Order of two Bloch levels at L in a hexagonal lattice with space group P6/mmm

A particle in the infinite continuum has H = −∇² + V, with

V = 0.2 C₁ + 0.05 C₂
C₁ = cos z
C₂ = [cos x + cos y + cos(x − y)] cos z

The coordinates are the phases bᵢ·r of the cell's reciprocal basis, so ∇² = ∂x² + ∂x∂y + ∂y² + 0.25∂z², with energies in units of ħ²b₁²/2m. Reciprocal vectors G = (h, j, l) have integer entries, and |G|² = h² + hj + j² + 0.25l².

At Bloch vector k = (1/2, 0, 1/2), sector A is even under (x, y, z) → (−x, −x + y, z), (x, y, −z) and (x, x − y, z). Sector B is even under (−x, −x + y, z) and (−x, −y, z), and odd under (x, y, −z). Bound their lowest levels, E_A and E_B, and Δ = E_B − E_A.

Bounds are rounded outwards (lower ones down, upper ones up). Percentages, and bounds on Δ for this V, come from the printed numbers.

Term by term, V ≥ v = −(0.2×1 + 0.05×3) = −0.35.

Sector A has symmetrized waves of kinetic energy 0.3125, 0.8125, 0.8125, …, of which twelve are needed.

function | kinetic energy t | mean square
f₁ = cos(x/2) cos(z/2) | 0.3125 | 1/4
f₂ = cos(x/2) cos(3z/2) | 0.8125 | 1/4
f₃ = cos(x/2 − y) cos(z/2) | 0.8125 | 1/4
f₄ = cos(x/2 − y) cos(3z/2) | 1.3125 | 1/4
f₅ = cos(3x/2 − y) cos(z/2) + cos(x/2 + y) cos(z/2) | 1.8125 | 1/2
f₆ = cos(x/2) cos(5z/2) | 1.8125 | 1/4
f₇ = cos(3x/2) cos(z/2) | 2.3125 | 1/4
f₈ = cos(3x/2 − y) cos(3z/2) + cos(x/2 + y) cos(3z/2) | 2.3125 | 1/2
f₉ = cos(x/2 − y) cos(5z/2) | 2.3125 | 1/4
f₁₀ = cos(3x/2) cos(3z/2) | 2.8125 | 1/4
f₁₁ = cos(3x/2 − y) cos(5z/2) + cos(x/2 + y) cos(5z/2) | 3.3125 | 1/2
f₁₂ = cos(3x/2) cos(5z/2) | 3.8125 | 1/4

C₁f₁ = (1/2) f₁ + (1/2) f₂
C₂f₁ = (1/4) f₁ + (1/4) f₂ + (1/2) f₃ + (1/2) f₄ + (1/4) f₅ + (1/4) f₇ + (1/4) f₈ + (1/4) f₁₀
Vf₁ = 0.1125 f₁ + 0.1125 f₂ + 0.025 f₃ + 0.025 f₄ + 0.0125 f₅ + 0.0125 f₇ + 0.0125 f₈ + 0.0125 f₁₀
C₁f₂ = (1/2) f₁ + (1/2) f₆
C₂f₂ = (1/4) f₁ + (1/2) f₃ + (1/4) f₅ + (1/4) f₆ + (1/4) f₇ + (1/2) f₉ + (1/4) f₁₁ + (1/4) f₁₂
Vf₂ = 0.1125 f₁ + 0.025 f₃ + 0.0125 f₅ + 0.1125 f₆ + 0.0125 f₇ + 0.025 f₉ + 0.0125 f₁₁ + 0.0125 f₁₂

So f₁ has energy θ = 0.3125 + 0.1125 = 0.425, and squared couplings (after normalization) w₂ = 0.1125² = 81/6400, w₃ = 0.025² = 0.000625, w₄ = 0.025² = 0.000625, w₅ = 0.0125²×2 = 0.0003125, w₇ = 0.0125² = 1/6400, w₈ = 0.0125²×2 = 0.0003125 and w₁₀ = 0.0125² = 1/6400. Orthogonal to f₁ and f₂, H ≥ t + v ≥ 0.8125 − 0.35 = 0.4625. So E = 0.3881 is a lower bound if the Schur complement of H − E on f₁ and f₂ is nonnegative. Each other function lowers that by at most the product of its couplings over t + v − E, which leaves 1/4 × [[a, b], [b, c]], with
a = 0.0369 − 0.000625/0.0744 − 0.000625/0.5744 − 0.0003125/1.0744 − (3/6400)/1.5744 − (1/6400)/2.0744 ≥ 0.02674
c = 0.4244 − 0.000625/0.0744 − (83/6400)/1.0744 − (1/1280)/1.5744 − 0.0003125/2.5744 − (1/6400)/3.0744 ≥ 0.40326
|b| = |0.1125 − 0.000625/0.0744 − 0.0003125/1.0744 − (1/6400)/1.5744| ≤ 0.10371
As a > 0 and ac ≥ b², E_A ≥ 0.3881. From above, f₁ + u f₂ has energy (0.425 + 0.225 u + 0.8125 u²)/(1 + u²), and u = −0.27 gives E_A ≤ 0.3948.

Sector B starts at t = 0.3125, 0.8125, 0.8125, …, of which twelve are needed.

function | t | mean square
g₁ = cos(x/2) sin(z/2) | 0.3125 | 1/4
g₂ = cos(x/2) sin(3z/2) | 0.8125 | 1/4
g₃ = cos(x/2 − y) sin(z/2) | 0.8125 | 1/4
g₄ = cos(x/2 − y) sin(3z/2) | 1.3125 | 1/4
g₅ = cos(3x/2 − y) sin(z/2) + cos(x/2 + y) sin(z/2) | 1.8125 | 1/2
g₆ = cos(x/2) sin(5z/2) | 1.8125 | 1/4
g₇ = cos(3x/2) sin(z/2) | 2.3125 | 1/4
g₈ = cos(3x/2 − y) sin(3z/2) + cos(x/2 + y) sin(3z/2) | 2.3125 | 1/2
g₉ = cos(x/2 − y) sin(5z/2) | 2.3125 | 1/4
g₁₀ = cos(3x/2) sin(3z/2) | 2.8125 | 1/4
g₁₁ = cos(3x/2 − y) sin(5z/2) + cos(x/2 + y) sin(5z/2) | 3.3125 | 1/2
g₁₂ = cos(3x/2) sin(5z/2) | 3.8125 | 1/4

C₁g₁ = −(1/2) g₁ + (1/2) g₂
C₂g₁ = −(1/4) g₁ + (1/4) g₂ − (1/2) g₃ + (1/2) g₄ − (1/4) g₅ − (1/4) g₇ + (1/4) g₈ + (1/4) g₁₀
Vg₁ = −0.1125 g₁ + 0.1125 g₂ − 0.025 g₃ + 0.025 g₄ − 0.0125 g₅ − 0.0125 g₇ + 0.0125 g₈ + 0.0125 g₁₀
C₁g₂ = (1/2) g₁ + (1/2) g₆
C₂g₂ = (1/4) g₁ + (1/2) g₃ + (1/4) g₅ + (1/4) g₆ + (1/4) g₇ + (1/2) g₉ + (1/4) g₁₁ + (1/4) g₁₂
Vg₂ = 0.1125 g₁ + 0.025 g₃ + 0.0125 g₅ + 0.1125 g₆ + 0.0125 g₇ + 0.025 g₉ + 0.0125 g₁₁ + 0.0125 g₁₂

Here θ = 0.3125 − 0.1125 = 0.2, and w₂ = 0.1125² = 81/6400, w₃ = 0.025² = 0.000625, w₄ = 0.025² = 0.000625, w₅ = 0.0125²×2 = 0.0003125, w₇ = 0.0125² = 1/6400, w₈ = 0.0125²×2 = 0.0003125 and w₁₀ = 0.0125² = 1/6400. Keeping g₁ and g₂, with E = 0.1752 below 0.8125 − 0.35:
a = 0.0248 − 0.000625/0.2873 − 0.000625/0.7873 − 0.0003125/1.2873 − (3/6400)/1.7873 − (1/6400)/2.2873 ≥ 0.02125
c = 0.6373 − 0.000625/0.2873 − (83/6400)/1.2873 − (1/1280)/1.7873 − 0.0003125/2.7873 − (1/6400)/3.2873 ≥ 0.62445
|b| = |0.1125 + 0.000625/0.2873 + 0.0003125/1.2873 + (1/6400)/1.7873| ≤ 0.11501
As a > 0 and ac ≥ b², E_B ≥ 0.1752. From above, g₁ + u g₂ has energy (0.2 + 0.225 u + 0.8125 u²)/(1 + u²), and u = −0.18 gives E_B ≤ 0.1800.

So far −0.2196 ≤ Δ ≤ −0.2081, which already puts B lower. Now let P project on a sector's n functions of least kinetic energy, listed above or not. Ritz's upper bound ignores the rest. Schur's lower bound keeps the couplings to them, but lowers V to −0.35 among them. Aronszajn's lowers W = V + 0.35 ≥ 0 to WP(PWP)⁻¹PW, and also bounds the second level, which Temple's inequality needs.

sector | n | Ritz (upper) | Schur | Aronszajn | Temple | (upper − best lower)/splitting | time
A | 1 | 0.425 | 0.326 | 0.337 | 0.029 | 41% | 5 ms
A | 3 | 0.3942 | 0.3920 | 0.3921 | 0.3893 | 0.97% | 5 ms
A | 9 | 0.392698 | 0.392609 | 0.392610 | 0.392239 | 0.041% | 6 ms
A | 23 | 0.39262015 | 0.39262012 | 0.39262012 | 0.39261992 | 1.4×10⁻⁵% | 7 ms
B | 1 | 0.200 | 0.155 | 0.161 | 0.143 | 18% | 5 ms
B | 3 | 0.1785 | 0.1761 | 0.1763 | 0.1734 | 1.0% | 6 ms
B | 9 | 0.176708 | 0.176616 | 0.176618 | 0.176289 | 0.042% | 6 ms
B | 23 | 0.17662704 | 0.17662700 | 0.17662700 | 0.17662670 | 1.9×10⁻⁵% | 7 ms

Hence −0.21599315 ≤ Δ ≤ −0.21599308, and B is lower. Among all the levels at this k (uncertified), E_A is band 4 and E_B is band 1.

First-order perturbation theory gives Δ = −0.225. Second order gives 0.425 − (17/1280)/0.5 − 0.000625/1 − 0.0003125/1.5 − (3/6400)/2 − (1/6400)/2.5 ≈ 0.3973 for A, which is provably too high, by about 2.2% of |Δ|. For B it gives 0.2 − (17/1280)/0.5 − 0.000625/1 − 0.0003125/1.5 − (3/6400)/2 − (1/6400)/2.5 ≈ 0.1723, which is provably too low, by about 2.0% of |Δ|.

With λV in place of V, second order predicts Δ ≈ −0.225 λ.

λ | predicted | certified Δ
−1 | 0.225 | [0.215, 0.216]
0.25 | −0.0563 | [−0.0562, −0.0561]
0.5 | −0.113 | [−0.112, −0.111]
1 | −0.225 | [−0.216, −0.215]
2 | −0.450 | [−0.391, −0.390]
4 | −0.900 | [−0.636, −0.635]